Sum-rule bounds on the π polarizability of NH₂CHCHCHCHCH₂

C₅H₈N is the planar all-trans zigzag NH₂–CH–CH–CH–CH–CH₂, numbered 1 to 6 in that order. Its chain bonds lie in the yz plane at ±30° to +y, with the even atoms towards +z, and all its angles are 120°. It has N1–C2 = 1.38, C2–C3 = 1.39, C3–C4 = 1.42, C4–C5 = 1.42, C5–C6 = 1.37, N–H = 1.01 and C–H = 1.09 Å. Ĥ is the Coulomb Hamiltonian of 7 π electrons (38 more are frozen) in 6 orbitals: π₁² π₂² π₃² π₄¹ of Hartree–Fock (ROHF) in cc-pVDZ, and the 2 virtual π combinations closest to the STO-3G space. Its rounded integrals define a finite-basis problem, not the continuum one. Energies are in Eh, with totals counted from E(ROHF) = −248.383 Eh. The spin-averaged Fock levels are π₁ −0.501 (55% on N1), π₂ −0.412 (32% on C5), π₃ −0.313 (33% on C3), π₄ −0.058 (52% on C4), π₅ 0.292 (30% on C2) and π₆ 0.407 (27% on C5). Percentages are uncertified weights of orbitals on atoms and, below, of vectors in excitations i → a of the ROHF determinant (only the largest are listed).

ψ is the lowest of 210 ²A″ states (in Cs). An excited state n, at ω above it, has strength s = |⟨n|Y|ψ⟩|², where Y sums the electrons' coordinates. Bound α_yy = 2Σs/ω, and likewise α_zz, in atomic units, from the sums m_k = Σsωᵏ, which are expectation values in ψ, and a sharp floor under ω. Bounds are rounded outwards. Widths are taken from the printed bounds; other table entries, intermediate steps and diagnostics use unrounded values.

Y takes ψ into 209 excited ²A″ states, as 46% π₃ → π₄, 37% π₄ → π₅ and 4.6% π₂ → π₅. The lowest (53% π₃ → π₄) has ω ≥ Δ = 0.124. Both ψ and Δ come from an untimed diagonalization, and are then verified. The sums are m₀ = 7.80667, m₁ = 2.24500, m₂ = 0.687707 and m₃ = 0.230232. Putting every ω at Δ gives Unsöld's α_yy ≤ 2m₀/Δ = 15.613/0.124 ≈ 126. The mean is a₁ = m₁/m₀ = 0.28757, so by convexity α_yy ≥ 15.613/0.28757 ≈ 54.2. With the variance b₁² = m₂/m₀ − a₁² ≈ 0.005393, the worst case is a 2×2 matrix with elements a₁, b₁ and a* that has one level at Δ. That needs a* = 0.124 + 0.005393/(0.28757 − 0.124) ≈ 0.1570, so α_yy ≤ 15.613/(0.28757 − 0.005393/0.1570) ≈ 61.7. From m₃ the true element is a₂ ≈ 0.4835, and 15.613/(0.28757 − 0.005393/0.4835) ≈ 56.4 is a lower bound again. In general the sums through m_2k fix k Lanczos steps, and α_yy = 2m₀/(a₁ − b₁²/(a₂ − b₂²/…)). As the derivatives of 1/ω alternate in sign, this is too low when cut off after a_k (Gauss), and too high when closed by the a* that puts a pole at Δ (Radau):
k | a_k | b_k | a* | α_yy ≥ | ≤ | width/middle
1 | 0.2876 | 0.07344 | 0.1570 | 54.2 | 61.7 | 13%
2 | 0.4835 | 0.2719 | 0.3503 | 56.4 | 58.4 | 3.5%
3 | 0.7603 | 0.4458 | 0.6089 | 57.06 | 57.76 | 1.2%
4 | 0.8909 | 0.4555 | 0.8597 | 57.40 | 57.67 | 0.47%
5 | 1.119 | 0.5183 | 1.162 | 57.574 | 57.651 | 0.13%
6 | 1.706 | 0.8253 | 1.375 | 57.619 | 57.646 | 0.047%
7 | 2.016 | 0.8039 | 1.133 | 57.6345 | 57.6438 | 0.016%

The 7 steps take 0.8 ms. At k = 2, Gauss puts the rounded strengths 7.027 at 0.263 and 0.780 at 0.508, and Radau 0.595 at 0.124, 7.062 at 0.293 and 0.149 at 0.705. The uncertified spectrum's main lines are 0.355 at 0.125 (53% π₃ → π₄), 6.32 at 0.272 (41% π₄ → π₅) and 0.356 at 0.381 (35% π₄ → π₆). Radau's pole at Δ gives 16% of its bound, and the real level 9.9% of α_yy. The upper side has 36% of the unrounded slack. The oscillator strengths sum to 2m₁ = 4.49, against 7 active electrons.

Z takes ψ into 209 excited ²A″ states, as 30% π₂ → π₆, 19% π₃ → π₅ and 18% π₁ → π₆. The lowest (53% π₃ → π₄) has ω ≥ Δ = 0.124. Here m₀ = 1.428, so α_zz ≤ 2.856/0.124 ≈ 23.1, and then:
k | a_k | b_k | a* | α_zz ≥ | ≤ | width/middle
1 | 0.5501 | 0.1183 | 0.1568 | 5.19 | 6.20 | 18%
2 | 0.4886 | 0.2888 | 0.3754 | 5.47 | 5.74 | 4.8%
3 | 0.8549 | 0.4626 | 0.5704 | 5.552 | 5.648 | 1.7%
4 | 0.8965 | 0.4323 | 0.6970 | 5.593 | 5.630 | 0.66%
5 | 1.057 | 0.4898 | 0.7897 | 5.612 | 5.625 | 0.23%

By each table's last row, the difference α_yy − α_zz lies in [52.0095, 52.0318], and its sign is settled at k = 1. At a frequency ν < 0.124, 2/ω becomes 1/(ω − ν) + 1/(ω + ν). At k = 7, the ν² coefficient of α_yy lies in [1021.9, 1028.5], and α_yy(ν) in:
ν | k = 1 | k = 2 | k = 7
0.037 | [55.2, 64.3] | [57.5, 60.1] | [59.096, 59.118]
0.074 | [58.1, 75.7] | [61.1, 67.0] | [64.52, 64.67]
0.11 | [63.5, 145.1] | [67.9, 101.8] | [84.2, 87.9]

Changing C2–C3 from 1.39 Å, with new orbitals:
C2–C3 | Δ | m₀ | a₁ | b₁ | α_yy at k = 1 | at k = 7
1.20 Å | 0.143 | 6.837 | 0.3208 | 0.0893 | [42.6, 49.2] | [46.0080, 46.0173]
1.50 Å | 0.112 | 7.790 | 0.2887 | 0.0694 | [53.9, 61.4] | [56.608, 56.620]
1.70 Å | 0.114 | 6.853 | 0.3127 | 0.0693 | [43.8, 49.4] | [45.3861, 45.3910]

So α_yy is higher at 1.39 Å than at any other value shown.